Casimir bounds for V₈Cr₅ as a ring of 13

Sites 1, 5, 6, 9, 10 are Cr³⁺ (s = 3/2); sites 2, 3, 4, 7, 8, 11, 12, 13 are V⁴⁺ (s = 1/2). H = Σ J Sᵢ·Sⱼ over 13 bonds (model values, cm⁻¹):
J = 60 on 3–4, 11–12
J = 20 on 2–3, 7–8, 12–13
J = 10 on 1–2, 1–13, 4–5, 5–6, 6–7, 8–9, 9–10, 10–11
Bound E₀, the lowest of its 262,144 energies, by splitting H into solvable pieces.

Bounds are rounded outwards (lower ones down, upper ones up). Gaps, the slack and its shares come from the printed numbers.

If H is a sum of pieces, E₀ is at least the sum of their lowest eigenvalues. S(A) sums the spins on the sites A, so S(A)² = Σ s(s+1) + 2Σ Sᵢ·Sⱼ. Two such spins of sizes a and b, coupled to c (written a ⊗ b → c), have S(A)·S(B) = [c(c+1) − a(a+1) − b(b+1)]/2. Images are under (2 13)(3 12)(4 11)(5 10)(6 9)(7 8).

Minimizing each bond, E₀ ≥ −6×10×(1/2)×(3/2 + 1) − 3×20×(1/2)×(1/2 + 1) − 2×60×(1/2)×(1/2 + 1) − 2×10×(3/2)×(3/2 + 1) = −285. That would need S₂·S(1,3) = −1.25 − 0.75 = −2, below its minimum −1.5.

A star is a site with some of its neighbours. A linear program shares the couplings among stars:
  10 S₁·S(2,13) ≥ −10×1×(3/2 + 1) = −25
  20 S₃·S(2,4) ≥ −20×(1/2)×(1 + 1) = −20; likewise S₁₂·S(11,13)
  10 S₅·S(4,6) ≥ −10×(3/2)×(2 + 1) = −45; likewise S₁₀·S(9,11)
  10 S₇·S(6,8) ≥ −10×(1/2)×(2 + 1) = −15; likewise S₈·S(7,9)
  40 S₃·S₄ ≥ −40×(1/2)×(1/2 + 1) = −30; likewise S₁₁·S₁₂
Pairs in several pieces get their full J: 40 + 20 = 60 on 3–4; 2×10 = 20 on 7–8 (and pairs equivalent by symmetry). So E₀ ≥ −25 − 2×20 − 2×45 − 2×15 − 2×30 = −245.

Any state's mean energy bounds E₀ from above. A collinear state with 2, 4, 6, 9, 11, 13 down frustrates 7–8 and gives −2×22.5 − 2×15 − 6×7.5 − 2×5 + 5 = −125. In a coupled state Sᵢ acts as gᵢS(A) (projection theorem), with g = 1 at first. Joining A to B adds the energy K times the product S(A)·S(B), where K = Σ J gᵢgⱼ over the bonds between them:
  Align S(2,13) to 1: g = 1/2.
  Align S(5,7) to 2: g = 1/4 for s = 1/2 and 3/4 for s = 3/2.
  Align S(8,10) to 2: g = 1/4 for s = 1/2 and 3/4 for s = 3/2.
  S(8,10) with S₉, 2 ⊗ 3/2 → 1/2: product (0.75 − 6 − 3.75)/2 = −4.5, K = 10×(1/4) + 10×(3/4) = 10, energy −45; g scales by (6 − 4.5)/0.75 = 2 and −1.
  S₃ with S₄, 1/2 ⊗ 1/2 → 0: product (0 − 0.75 − 0.75)/2 = −0.75, K = 60, energy −45.
  S₁₁ with S₁₂, 1/2 ⊗ 1/2 → 0: product (0 − 0.75 − 0.75)/2 = −0.75, K = 60, energy −45.
  S(5,7) with S(8,9,10), 2 ⊗ 1/2 → 3/2: product (3.75 − 6 − 0.75)/2 = −1.5, K = 20×(1/4)×(1/2) = 2.5, energy −3.75; g scales by (6 − 1.5)/3.75 = 6/5 and −1/5.
  S(5,7,8,9,10) with S₆, 3/2 ⊗ 3/2 → 0: product (0 − 3.75 − 3.75)/2 = −3.75, K = 10×(9/10) + 10×(3/10) = 12, energy −45.
  S₁ with S(2,13), 3/2 ⊗ 1 → 1/2: product (0.75 − 3.75 − 2)/2 = −2.5, K = 2×10×(1/2) = 10, energy −25.
So E₀ ≤ −4×45 − 3.75 − 25 = −208.75, with S = 1/2 carried by S(1,2,13).

method | certified E₀ | relative gap to −217.58
13 bonds | ≥ −285.00 | 31%
+ 13 stars | ≥ −245.00 | 13%
+ mixtures of S(A)², S(B)², S(A)·S(B) on pairs, ≤ 6 connected sites, stars or bicliques (0.1 s) | ≥ −245.00 | 13%
SDP, ⟨O†O⟩ ≥ 0 for O linear in the spins (42 moments, <0.1 s) | ≥ −303.15 | 39%
SDP, O quadratic (1311 moments, 2 s) | ≥ −218.16 | 0.27%
collinear | ≤ −125.00 | 43%
coupled | ≤ −208.75 | 4.1%
matrix-product state (77 multiplets kept, S = 1/2, 0.9 s) | ≤ −217.58 | 0

Uncertified ⟨Sᵢ·Sⱼ⟩, averaged over images, in the matrix-product state (coupled state in brackets): −1.22 (−1.25) on 1–2, −0.13 (0.00) on 2–3, −0.71 (−0.75) on 3–4, −0.31 (0.00) on 4–5, −3.57 (−3.38) on 5–6, −0.75 (−1.13) on 6–7, −0.52 (−0.19) on 7–8. The last split's slack, −217.58 + 245 = 27.42, divides among its pieces by how far their means in that state (from unrounded correlations) exceed their minima:
piece | mean | minimum | share with images
10 S₅·S(4,6) | −38.8 | −45 | 45%
20 S₃·S(2,4) | −16.76 | −20 | 24%
10 S₇·S(6,8) | −12.7 | −15 | 17%
40 S₃·S₄ | −28.37 | −30 | 12%
10 S₁·S(2,13) | −24.34 | −25 | 2%